# Onsager's bound, improved by the squares of the random-phase approximation: 8 electrons in 5 orbitals of sulfur dioxide with its O1–S–O3 angle at 125°

Sulfur dioxide (O₂S, SMILES O=S=O, with its heavy atoms numbered from the left), with its O1–S–O3 angle set to 125°. It lies in the yz plane. Bond lengths in Å: O1–S, S–O3 1.43. We keep 8 electrons in 5 localized RHF/cc-pVDZ orbitals, and freeze the other 24. Filled in the mean field: 1 = πx(O1–S), 2 = πx(S–O3), 3 = p(O1), 4 = p(O3). Empty: 5 = πx*(O1–S–O3). The exchange integrals (pq|pq) listed below are rounded up, to keep the repulsion positive.

H = Σ h_pq E_pq + ½ Σ (pq|rs) (E_pq E_rs − δ_qr E_ps), where E_pq = a†_p↑ a_q↑ + a†_p↓ a_q↓. It is defined by these rounded integrals, in units of 5 millihartree, with h_pq = h_qp and (pq|rs) = (qp|rs) = (rs|pq). Any others are zero.
h11 = −666, h22 = −666, h33 = −678, h44 = −678, h55 = −583, h12 = 6, h15 = −39, h25 = −39, h34 = −4
(11|11) = 120, (11|22) = 52, (11|33) = 118, (11|44) = 48, (11|55) = 82, (22|22) = 120, (22|33) = 48, (22|44) = 118, (22|55) = 82, (33|33) = 144, (33|44) = 46, (33|55) = 78, (44|44) = 144, (44|55) = 78, (55|55) = 86
(12|12) = 3, (13|13) = 6, (14|14) = 1, (15|15) = 22, (23|23) = 1, (24|24) = 6, (25|25) = 22, (35|35) = 2, (45|45) = 2
(11|12) = −3, (11|15) = 25, (11|25) = −12, (22|12) = −3, (22|15) = −12, (22|25) = 25, (33|12) = −4, (33|15) = 29, (33|25) = −11, (44|12) = −4, (44|15) = −11, (44|25) = 29, (55|12) = 1
(12|15) = −5, (12|25) = −5, (13|23) = −1, (13|35) = 3, (14|24) = −1, (15|25) = −2, (24|45) = 3

Proved bounds are rounded outwards, the gaps between them come from the printed numbers, and a number after “at most” is rounded up. Means, estimates and other approximate numbers below are rounded one at a time, so a list of them can miss its exact total in the last digit, and one that shows as zero may just be small. The bounds and gains that are used to compare choices come from unrounded coefficients, so a proof with rounded ones can differ from them. Choices that are combined are tuned again together, so their gains do not simply add.

The aim is to bound the lowest energy E of 8 electrons from below, by writing H as nonnegative operators plus a one-electron operator. Write E12 for E_pq with p = 1 and q = 2, n1 = E11, T12 = E12 + E21 and |A|² = A†A.

## The repulsion as a sum of squares

Measure the densities from their mean-field values: δn1 = n1 − 2, δn2 = n2 − 2, δn3 = n3 − 2, δn4 = n4 − 2 and δn5 = n5. Let X_pq be δn_p for p = q and T_pq for p < q, and W = ½ Σ (pq|rs) X_pq X_rs, summed over p ≤ q and r ≤ s. Then H − W = Σ h_pq E_pq + J − S. Here J is the mean field's Hartree potential less its Hartree energy, and S = ½ Σ (pr|rq) E_pq is the self-interaction:
J = −2776 + 676 n1 + 676 n2 + 712 n3 + 712 n4 + 640 n5 − 28 T12 + 62 T15 + 62 T25
S = 76 n1 + 76 n2 + 76.5 n3 + 76.5 n4 + 67 n5 − 5 T12 + 11.5 T15 + 11.5 T25

Completing the square in each X in turn (a Cholesky factorization) writes W as a sum of squares of Hermitian operators, whose weights are all positive: δn1 60, δn2 49, δn3 14, δn4 14, δn5 3.9, T12 0.48, T13 3.0, T14 0.50, T15 1.7, T23 0.42, T24 2.5, T25 1.7, T35 0.10, T45 0.10. Dropping W, as Onsager did, leaves
H ≥ −2776 − 66 n1 − 66 n2 − 42.5 n3 − 42.5 n4 − 10 n5 − 17 T12 + 11.5 T15 + 11.5 T25 − 4 T34
A one-electron operator is least when the lowest eigenvectors of its matrix are filled with two electrons each. Its eigenvalues, rounded down, are −86.46, −49, −46.5, −38.5 and −6.55, so E ≥ −2776 − 2·86.46 − 2·49 − 2·46.5 − 2·38.5 = −3216.92. Here and below, weights and slacks are shown rounded, but the weights' signs and the bounds on the eigenvalues were checked in exact arithmetic.

## A trial state

H is small enough to diagonalize numerically, so we use the ground state and its energy to choose a short trial state, allowing up to seven configurations and 26 determinants in all. For an upper bound, mix these configurations, where |↑↓222⟩ means a†_1↑ a†_2↓ a†_3↑ a†_3↓ a†_4↑ a†_4↓ a†_5↑ a†_5↓ acting on the vacuum, and so on:
φ1 = |22220⟩
φ2 = |20222⟩ + |02222⟩
φ3 = |↑↓222⟩ − |↓↑222⟩
φ4 = |2↑22↓⟩ − |2↓22↑⟩ + |↑222↓⟩ − |↓222↑⟩
The determinant |22220⟩ has the energy −2·666 − 2·666 − 2·678 − 2·678 + 120 + 120 + 144 + 144 + 4·52 + 4·118 + 4·48 + 4·48 + 4·118 + 4·46 − 2·3 − 2·6 − 2·1 − 2·1 − 2·6 = −3162. By the Slater–Condon rules, the lower triangle of ⟨φi|H + 3162|φj⟩ is
φ1: 0
φ2: 44, 366
φ3: 4, −28, 230
φ4: 0, −80, −68, 400
Take ψ = 100 φ1 − 13 φ2 − 4 φ3 − 3 φ4. Then ⟨ψ|H + 3162|ψ⟩ = −59250 and ⟨ψ|ψ⟩ = 10406, so E ≤ −3162 − 59250/10406 ≤ −3167.69.

## Where the slack is

Dropping W treats every X as if it could stay at zero. But in |22220⟩ a transition density T_ia, from an orbital i to an emptier orbital a, has ⟨T_ia²⟩ = n_i − n_a, so the loss should be near ½ Σ (n_i − n_a)(ia|ia) = 22 + 22 + 2 + 2 = 48. The bounds are in fact about 49.23 apart, of which ⟨W⟩ in ψ is 41.16, and 8.06 is the one-electron operator's mean in ψ above its minimum. Rounding accounts for the remaining 0.01.

## Squares that nearly vanish on the ground state

The de-excitation E_ia gives zero on the mean-field state, so a square built around it wastes little. With a little T_ia added, w E_ia + c T_ia = (w + c) E_ia + c E_ai has the form of an annihilation operator of the random-phase approximation. For any C = Σ c_pq X_pq and w > 0,
|w E_ia + C|²/w = w E_ai E_ia + ½ (T_ia C + C T_ia) + C²/w + ½ [E_ai − E_ia, C].
The two middle terms come out of W. The commutator is a one-electron operator, by [E_pq, E_rs] = δ_qr E_ps − δ_ps E_rq. The first term has to be paid for by the gap between the two orbitals' levels, which are the coefficients of n_i and n_a in the bound on H above. The operator E_ai E_ia is at most 2, and vanishes if a is empty or i is full, so for any split w = u + v with u, v ≥ 0,
2u (2 − n_i) + 2v n_a − w E_ai E_ia ≥ 0.
Subtracting this from H raises level i by 2u and lowers level a by 2v. For an estimate take C = c T_ia alone. It uses up the term ½ K T_ia² of W, where K = (ia|ia), when c + c²/w = K/2, and its commutator c (n_a − n_i) then gains c for each electron that i has more than a. The levels meet when 2w + 2c reaches their gap Δ, which gives c = KΔ/(2K + 2Δ).

| excitation i → a | K | Δ | c | w | estimated gain |
| --- | --- | --- | --- | --- | --- |
| 1 → 5 | 22 | 56 | 7.9 | 20.1 | 15.8 |
| 2 → 5 | 22 | 56 | 7.9 | 20.1 | 15.8 |
| 3 → 5 | 2 | 32.5 | 0.94 | 15.3 | 1.9 |
| 4 → 5 | 2 | 32.5 | 0.94 | 15.3 | 1.9 |

Excitations that share an orbital have to share its distance from the Fermi level, so begin with the best set that share none, leaving out any that gains under a tenth as much as the largest. That is 1 → 5 alone, for an estimated gain of 15.8. Once T_ia² is used up, W can stay positive only if its other terms with T_ia go too. So each further X_pq enters C with about (ia|pq)/(1 + 2c/w), less whatever any other squares already take of that coupling. Since all the levels have to fit around one Fermi level, we take w and its split into u and v from a numerical optimization of every coefficient, and then tune them to suit this rule for C.

For 1 → 5 take u = 18 and v = 0:
72 − 36 n1 − 18 E51E15 ≥ 0
|18 E15 + C15|²/18 ≥ 0, with C15 = 7.7 T15 + 13.5 δn1 − 6.5 δn2 + 15.6 δn3 − 5.9 δn4 − 2.7 T12 − 1.1 T25
½ [E51 − E15, C15] = −7.7 n1 + 7.7 n5 + 0.55 T12 + 6.75 T15 − 1.35 T25

Subtract all these nonnegative operators from H. An exact Cholesky factorization confirms that what remains of W is still a sum of squares. Its terms in the T_ia² are roughly
0.0061 T15² + 11 T25² + 1.0 T35² + 1.0 T45²
Dropping it leaves
H ≥ −2848 − 22.3 n1 − 66 n2 − 42.5 n3 − 42.5 n4 − 17.7 n5 − 17.55 T12 + 4.75 T15 + 12.85 T25 − 4 T34
Its eigenvalues, rounded down, are −75.43, −46.5, −38.5, −16.16 and −14.43, so E ≥ −2848 − 2·75.43 − 2·46.5 − 2·38.5 − 2·16.16 = −3201.18.

The lower bound is at most 33.49 below the upper bound. Evaluating each nonnegative part in ψ shows where that slack lies.

| part | slack |
| --- | --- |
| the bound on E51E15 | 0.64 |
| the square for 1 → 5 | 3.24 |
| what remains of W | 23.54 |
| the one-electron part | 6.06 |
| rounding of the total and of the rows above | 0.01 |

## What to add next

- A square for another excitation takes its exchange integral out of W, but competes for the same gaps.
- The bound on E_ai E_ia is loose when both electrons have moved from i to a. Squares of pair operators can put that slack to use. A plain square leaves a loss of K − 2c = K²/(K + Δ), which is roughly twice the pair's true correlation energy, so they should win back about half of that.
- Any sum q of the δn is an integer, so q(q + 1) ≥ 0 and q(q − 1) ≥ 0. Subtracting a multiple of the first spends some of W to lower those orbitals' levels, and of the second to raise them, which can leave more room for u and v.
- A leftover term in T_ia lets the one-electron part mix i and a without paying any repulsion. Centring the squares on another density adds that density's potential, which can cancel the term.

With every coefficient optimized numerically, the inequalities used so far would give about −3200.84. The table has a selection of candidates. The last column is how much each candidate would add to that, optimized in the same way (computed, not proved).

| candidate | evidence | gain |
| --- | --- | --- |
| a square for 2 → 5 | what remains of W's T25² term is 16.0 in ψ, and level 5 is now 48.3 above level 2 | 12.17 |
| a square for 3 → 5 | what remains of W's T35² term is 1.9 in ψ, and level 5 is now 24.8 above level 3 | 1.64 |
| a square for 4 → 5 | what remains of W's T45² term is 1.9 in ψ, and level 5 is now 24.8 above level 4 | 2.79 |
| pair squares for 1 → 5 | ½ K²/(K + Δ) ≈ 3.10 | 1.44 |
| a downward shift of levels 1 and 5 | now at −22.3 and −17.7 | 0.00 |
| an upward shift of levels 1 and 5 | now at −22.3 and −17.7 | 0.30 |
| new centres | T25 has the coefficient 12.9, and level 5 is now 48.3 above level 2 | 3.77 |

Go through the best candidates in order of gain, keeping each that still adds enough to those already kept, up to three now and two more in a second and last round. What counts as enough is set afresh in each round, from its best gain and the distance to the upper bound. Take a square for 2 → 5, new centres and a square for 4 → 5, for a bound of about −3181.92.

After that the others would add: a square for 3 → 5, 1.66; pair squares for 1 → 5, 2.08; a downward shift of levels 1 and 5, 0.00; an upward shift of levels 1 and 5, 0.37.

Take pair squares for 1 → 5 and a square for 3 → 5 as well, for a bound of about −3178.24.

## The improved proof

Start again from Onsager's form of H, with new weights and with operators D in place of the C. The weights are found as before, and the D follow the same rule as the C. With that rule and the rounding, the proof can fall short of the optimized bound.

With the pair operator P_p = a_p↓ a_p↑, the bound on E_ai E_ia still holds after subtracting 2u |P_i†|² + 2v |P_a|². Put in their place 2u |P_i† + t P_a†|² + 2v |P_a + t P_i|², which nearly vanish if −t is near the amplitude for moving the pair from i to a. Since 2 (P_a†P_i + P_i†P_a) = T_ia² − 2 E_ai E_ia + n_a − n_i, 2|P_i|² ≤ n_i and 2|P_a†|² ≤ 2 − n_a, that gives
2u (2 − n_i) + 2v n_a + ½ s (T_ia² + n_a − n_i) + u t² (2 − n_a) + v t² n_i − w E_ai E_ia ≥ 0,
where s = 2 (u + v) t and w = u + v + s. We round u t² and v t² up.

For 1 → 5 take u = 9.7, v = 0 and s = 4.9, so that t ≈ 0.25:
40.04 − 21.85 n1 + 1.83 n5 + 2.45 T15² − 14.6 E51E15 ≥ 0
|14.6 E15 + D15|²/14.6 ≥ 0, with D15 = 6.03 T15 + 13.5 δn1 − 6.1 δn2 + 15.7 δn3 − 5.5 δn4 − 2.8 T12 − 0.56 T25
½ [E51 − E15, D15] = −6.03 n1 + 6.03 n5 + 0.28 T12 + 6.75 T15 − 1.4 T25

For 2 → 5 take u = 11.7 and v = 0:
46.8 − 23.4 n2 − 11.7 E52E25 ≥ 0
|11.7 E25 + D25|²/11.7 ≥ 0, with D25 = 6.9 T25 − 5 δn1 + 11.3 δn2 − 4.5 δn3 + 13.1 δn4 − 2.4 T12 − 0.45 T15
½ [E52 − E25, D25] = −6.9 n2 + 6.9 n5 + 0.225 T12 − 1.2 T15 + 5.65 T25

For 4 → 5 take u = 8.6 and v = 0:
34.4 − 17.2 n4 − 8.6 E54E45 ≥ 0
|8.6 E45 + D45|²/8.6 ≥ 0, with D45 = 0.9 T45 + 2.5 T24
½ [E54 − E45, D45] = −0.9 n4 + 0.9 n5 + 1.25 T25

For 3 → 5 take u = 7.8 and v = 0:
31.2 − 15.6 n3 − 7.8 E53E35 ≥ 0
|7.8 E35 + D35|²/7.8 ≥ 0, with D35 = 0.89 T35 + 2.4 T13
½ [E53 − E35, D35] = −0.89 n3 + 0.89 n5 + 1.2 T15

To recentre, replace each X by X − x in the D and in what remains of W, and each E_ia in its square by E_ia − x_ia/2. These squares stay nonnegative, and the commutators don't change. The x are tuned numerically along with the weights, and x_ia tends to have the opposite sign to the leftover coefficient of T_ia:
−0.14 for δn1, −0.14 for δn2, 0.3 for δn5, 0.34 for T12, −0.04 for T15, −0.08 for T25
The old squares minus the new ones is linear in the X, and joins the one-electron part. It is Σ (pq|rs) x_pq (X_rs − ½ x_rs) + ½ Σ (w − 2s) x_ia (T_ia − ½ x_ia). That comes to
12.80116 − 0.54 n1 − 2.02 n2 − 1.48 n3 − 3.08 n4 + 3.18 n5 + 2.76 T12 − 4.336 T15 − 5.668 T25

Subtract all these nonnegative operators from H. An exact Cholesky factorization confirms that what remains of W is still a sum of squares. Its terms in the T_ia² are roughly
0.012 T15² + 0.0093 T25² + 0.0084 T35² + 0.0058 T45²
Dropping it leaves
H ≥ −2915.63884 − 38.66 n1 − 37.72 n2 − 27.49 n3 − 27.48 n4 − 23.37 n5 − 14.745 T12 + 0.414 T15 + 0.332 T25 − 4 T34
Its eigenvalues, rounded down, are −52.96, −31.49, −23.49, −23.47 and −23.34, so E ≥ −2915.63884 − 2·52.96 − 2·31.49 − 2·23.49 − 2·23.47 = −3178.45884.

The lower bound is at most 10.77 below the upper bound. Evaluating each nonnegative part in ψ shows where that slack lies.

| part | slack |
| --- | --- |
| the bound on E51E15 | 0.31 |
| the square for 1 → 5 | 2.73 |
| the bound on E52E25 | 0.42 |
| the square for 2 → 5 | 4.55 |
| the bound on E54E45 | 0.00 |
| the square for 4 → 5 | 0.24 |
| the bound on E53E35 | 0.00 |
| the square for 3 → 5 | 0.25 |
| what remains of W | 1.66 |
| the one-electron part | 0.61 |

## Result

So, rounding outwards, −3178.46 ≤ E ≤ −3167.69 is proved for this Hamiltonian. The window is 10.77 wide (about 54 millihartree), against the 5.69 by which the upper bound lies below the mean-field determinant. Diagonalizing in floating point gives E ≈ −3167.72, which isn't part of the proof.

# The same method for 8 electrons in 5 orbitals of sulfur dioxide with its O1–S–O3 angle at 165°

Sulfur dioxide (O₂S, SMILES O=S=O, with its heavy atoms numbered from the left), with its O1–S–O3 angle set to 165°. It lies in the yz plane. Bond lengths in Å: O1–S, S–O3 1.43. We keep 8 electrons in 5 localized RHF/cc-pVDZ orbitals, and freeze the other 24. Filled in the mean field: 1 = πx(O1–S), 2 = πx(S–O3), 3 = p(O1), 4 = p(O3). Empty: 5 = πx*(O1–S–O3). The exchange integrals (pq|pq) listed below are rounded up, to keep the repulsion positive.

H = Σ h_pq E_pq + ½ Σ (pq|rs) (E_pq E_rs − δ_qr E_ps), where E_pq = a†_p↑ a_q↑ + a†_p↓ a_q↓. It is defined by these rounded integrals, in units of 5 millihartree, with h_pq = h_qp and (pq|rs) = (qp|rs) = (rs|pq). Any others are zero.
h11 = −656, h22 = −656, h33 = −681, h44 = −681, h55 = −583, h12 = 7, h15 = −35, h25 = −35, h34 = 1
(11|11) = 121, (11|22) = 48, (11|33) = 120, (11|44) = 44, (11|55) = 82, (22|22) = 121, (22|33) = 44, (22|44) = 120, (22|55) = 82, (33|33) = 148, (33|44) = 41, (33|55) = 78, (44|44) = 148, (44|55) = 78, (55|55) = 86
(12|12) = 3, (13|13) = 6, (14|14) = 1, (15|15) = 22, (23|23) = 1, (24|24) = 6, (25|25) = 22, (35|35) = 3, (45|45) = 3
(11|12) = −3, (11|15) = 25, (11|25) = −13, (22|12) = −3, (22|15) = −13, (22|25) = 25, (33|12) = −4, (33|15) = 29, (33|25) = −12, (44|12) = −4, (44|15) = −12, (44|25) = 29, (55|12) = 1, (55|15) = −1, (55|25) = −1
(12|15) = −5, (12|25) = −5, (13|23) = −1, (13|35) = 3, (14|24) = −1, (15|25) = −2, (24|45) = 3

The aim is to bound the lowest energy E of 8 electrons from below, by writing H as nonnegative operators plus a one-electron operator.

## The repulsion as a sum of squares

Measure the densities from their mean-field values: δn1 = n1 − 2, δn2 = n2 − 2, δn3 = n3 − 2, δn4 = n4 − 2 and δn5 = n5. Then H − W = Σ h_pq E_pq + J − S.
J = −2744 + 666 n1 + 666 n2 + 706 n3 + 706 n4 + 640 n5 − 28 T12 + 58 T15 + 58 T25
S = 76.5 n1 + 76.5 n2 + 79 n3 + 79 n4 + 68 n5 − 5 T12 + 11 T15 + 11 T25

Completing the square in each X in turn (a Cholesky factorization) writes W as a sum of squares of Hermitian operators, whose weights are all positive: δn1 61, δn2 51, δn3 14, δn4 14, δn5 3.1, T12 0.26, T13 3.0, T14 0.50, T15 1.8, T23 0.42, T24 2.5, T25 1.7, T35 0.60, T45 0.60. Dropping W, as Onsager did, leaves
H ≥ −2744 − 66.5 n1 − 66.5 n2 − 54 n3 − 54 n4 − 11 n5 − 16 T12 + 12 T15 + 12 T25 + T34
Its eigenvalues, rounded down, are −86.33, −55, −53, −50.5 and −7.18, so E ≥ −2744 − 2·86.33 − 2·55 − 2·53 − 2·50.5 = −3233.66.

## A trial state

H is small enough to diagonalize numerically, so we use the ground state and its energy to choose a short trial state, allowing up to seven configurations and 26 determinants in all. For an upper bound, mix these configurations, where |2↑22↓⟩ means a†_1↑ a†_1↓ a†_2↑ a†_3↑ a†_3↓ a†_4↑ a†_4↓ a†_5↓ acting on the vacuum, and so on:
φ1 = |22220⟩
φ2 = |20222⟩ + |02222⟩
φ3 = |2↑22↓⟩ − |2↓22↑⟩ + |↑222↓⟩ − |↓222↑⟩
φ4 = |↑↓222⟩ − |↓↑222⟩
The determinant |22220⟩ has the energy −2·656 − 2·656 − 2·681 − 2·681 + 121 + 121 + 148 + 148 + 4·48 + 4·120 + 4·44 + 4·44 + 4·120 + 4·41 − 2·3 − 2·6 − 2·1 − 2·1 − 2·6 = −3176. By the Slater–Condon rules, the lower triangle of ⟨φi|H + 3176|φj⟩ is
φ1: 0
φ2: 44, 364
φ3: 0, −84, 392
φ4: 4, −24, −68, 218
Take ψ = 100 φ1 − 13 φ2 − 3 φ3 − 4 φ4. Then ⟨ψ|H + 3176|ψ⟩ = −59748 and ⟨ψ|ψ⟩ = 10406, so E ≤ −3176 − 59748/10406 ≤ −3181.74.

## Where the slack is

Dropping W treats every X as if it could stay at zero. But in |22220⟩ a transition density T_ia, from an orbital i to an emptier orbital a, has ⟨T_ia²⟩ = n_i − n_a, so the loss should be near ½ Σ (n_i − n_a)(ia|ia) = 22 + 22 + 3 + 3 = 50. The bounds are in fact about 51.92 apart, of which ⟨W⟩ in ψ is 43.22, and 8.70 is the one-electron operator's mean in ψ above its minimum.

## Squares that nearly vanish on the ground state

| excitation i → a | K | Δ | c | w | estimated gain |
| --- | --- | --- | --- | --- | --- |
| 1 → 5 | 22 | 55.5 | 7.9 | 19.9 | 15.8 |
| 2 → 5 | 22 | 55.5 | 7.9 | 19.9 | 15.8 |
| 3 → 5 | 3 | 43 | 1.4 | 20.1 | 2.8 |
| 4 → 5 | 3 | 43 | 1.4 | 20.1 | 2.8 |

Excitations that share an orbital have to share its distance from the Fermi level, so begin with the best set that share none, leaving out any that gains under a tenth as much as the largest. That is 1 → 5 alone, for an estimated gain of 15.8. Once T_ia² is used up, W can stay positive only if its other terms with T_ia go too. So each further X_pq enters C with about (ia|pq)/(1 + 2c/w), less whatever any other squares already take of that coupling.

For 1 → 5 take u = 18 and v = 0:
72 − 36 n1 − 18 E51E15 ≥ 0
|18 E15 + C15|²/18 ≥ 0, with C15 = 7.7 T15 + 13.5 δn1 − 7 δn2 + 15.6 δn3 − 6.5 δn4 − 0.5 δn5 − 2.7 T12 − 1.1 T25
½ [E51 − E15, C15] = −7.7 n1 + 7.7 n5 + 0.55 T12 + 7 T15 − 1.35 T25

Subtract all these nonnegative operators from H. An exact Cholesky factorization confirms that what remains of W is still a sum of squares. Its terms in the T_ia² are roughly
0.0061 T15² + 11 T25² + 1.5 T35² + 1.5 T45²
Dropping it leaves
H ≥ −2816 − 22.8 n1 − 66.5 n2 − 54 n3 − 54 n4 − 18.7 n5 − 16.55 T12 + 5 T15 + 13.35 T25 + T34
Its eigenvalues, rounded down, are −75.63, −55, −53, −17.35 and −15.04, so E ≥ −2816 − 2·75.63 − 2·55 − 2·53 − 2·17.35 = −3217.96.

The lower bound is at most 36.22 below the upper bound.

| part | slack |
| --- | --- |
| the bound on E51E15 | 0.64 |
| the square for 1 → 5 | 3.31 |
| what remains of W | 25.51 |
| the one-electron part | 6.77 |
| rounding of the total and of the rows above | −0.01 |

## What to add next

With every coefficient optimized numerically, the inequalities used so far would give about −3217.40. The table has a selection of candidates. The last column is how much each candidate would add to that, optimized in the same way (computed, not proved).

| candidate | evidence | gain |
| --- | --- | --- |
| a square for 2 → 5 | what remains of W's T25² term is 16.0 in ψ, and level 5 is now 47.8 above level 2 | 12.25 |
| a square for 3 → 5 | what remains of W's T35² term is 2.9 in ψ, and level 5 is now 35.3 above level 3 | 2.58 |
| a square for 4 → 5 | what remains of W's T45² term is 2.9 in ψ, and level 5 is now 35.3 above level 4 | 3.60 |
| pair squares for 1 → 5 | ½ K²/(K + Δ) ≈ 3.12 | 1.54 |
| a downward shift of levels 1 and 5 | now at −22.8 and −18.7 | 0.00 |
| an upward shift of levels 1 and 5 | now at −22.8 and −18.7 | 0.17 |
| new centres | T25 has the coefficient 13.4, and level 5 is now 47.8 above level 2 | 4.13 |

Take a square for 2 → 5, new centres and a square for 4 → 5, for a bound of about −3197.08.

After that the others would add: a square for 3 → 5, 2.49; pair squares for 1 → 5, 2.10; a downward shift of levels 1 and 5, 0.00; an upward shift of levels 1 and 5, 0.22.

Take a square for 3 → 5 and pair squares for 1 → 5 as well, for a bound of about −3192.56.

## The improved proof

Start again from Onsager's form of H, with new weights and with operators D in place of the C.

For 1 → 5 take u = 9.4, v = 0 and s = 4.8, so that t ≈ 0.26:
38.84 − 21.2 n1 + 1.78 n5 + 2.4 T15² − 14.2 E51E15 ≥ 0
|14.2 E15 + D15|²/14.2 ≥ 0, with D15 = 6.02 T15 + 13.3 δn1 − 6.6 δn2 + 15.5 δn3 − 5.9 δn4 − 0.6 δn5 − 2.8 T12 − 0.55 T25
½ [E51 − E15, D15] = −6.02 n1 + 6.02 n5 + 0.275 T12 + 6.95 T15 − 1.4 T25

For 2 → 5 take u = 11.4 and v = 0:
45.6 − 22.8 n2 − 11.4 E52E25 ≥ 0
|11.4 E25 + D25|²/11.4 ≥ 0, with D25 = 6.85 T25 − 5.4 δn1 + 11.1 δn2 − 4.9 δn3 + 13 δn4 − 0.5 δn5 − 2.4 T12 − 0.44 T15
½ [E52 − E25, D25] = −6.85 n2 + 6.85 n5 + 0.22 T12 − 1.2 T15 + 5.8 T25

For 4 → 5 take u = 14.7 and v = 0:
58.8 − 29.4 n4 − 14.7 E54E45 ≥ 0
|14.7 E45 + D45|²/14.7 ≥ 0, with D45 = 1.37 T45 + 2.5 T24
½ [E54 − E45, D45] = −1.37 n4 + 1.37 n5 + 1.25 T25

For 3 → 5 take u = 13.5 and v = 0:
54 − 27 n3 − 13.5 E53E35 ≥ 0
|13.5 E35 + D35|²/13.5 ≥ 0, with D35 = 1.36 T35 + 2.5 T13
½ [E53 − E35, D35] = −1.36 n3 + 1.36 n5 + 1.25 T15

To recentre, replace each X by X − x in the D and in what remains of W, and each E_ia in its square by E_ia − x_ia/2. The x are tuned numerically along with the weights, and x_ia tends to have the opposite sign to the leftover coefficient of T_ia:
−0.14 for δn1, −0.14 for δn2, 0.3 for δn5, 0.34 for T12, −0.04 for T15, −0.08 for T25
The old squares minus the new ones is linear in the X, and joins the one-electron part. It is Σ (pq|rs) x_pq (X_rs − ½ x_rs) + ½ Σ (w − 2s) x_ia (T_ia − ½ x_ia). That comes to
9.56132 − 0.04 n1 − 1.56 n2 − 1.12 n3 − 2.76 n4 + 3.3 n5 + 2.76 T12 − 4.492 T15 − 5.816 T25

Subtract all these nonnegative operators from H. An exact Cholesky factorization confirms that what remains of W is still a sum of squares. Its terms in the T_ia² are roughly
0.011 T15² + 0.013 T25² + 0.0030 T35² + 0.0023 T45²
Dropping it leaves
H ≥ −2931.67868 − 39.32 n1 − 38.41 n2 − 26.76 n3 − 25.99 n4 − 25.08 n5 − 13.735 T12 + 0.508 T15 + 0.534 T25 + T34
Its eigenvalues, rounded down, are −52.63, −27.45, −25.31, −25.14 and −25.05, so E ≥ −2931.67868 − 2·52.63 − 2·27.45 − 2·25.31 − 2·25.14 = −3192.73868.

The lower bound is at most 11.00 below the upper bound.

| part | slack |
| --- | --- |
| the bound on E51E15 | 0.33 |
| the square for 1 → 5 | 2.92 |
| the bound on E52E25 | 0.41 |
| the square for 2 → 5 | 4.72 |
| the bound on E54E45 | 0.00 |
| the square for 4 → 5 | 0.29 |
| the bound on E53E35 | 0.00 |
| the square for 3 → 5 | 0.31 |
| what remains of W | 1.51 |
| the one-electron part | 0.52 |
| rounding of the total and of the rows above | −0.01 |

## Result

So, rounding outwards, −3192.74 ≤ E ≤ −3181.74 is proved for this Hamiltonian. The window is 11.00 wide (about 55 millihartree), against the 5.74 by which the upper bound lies below the mean-field determinant. Diagonalizing in floating point gives E ≈ −3181.79, which isn't part of the proof.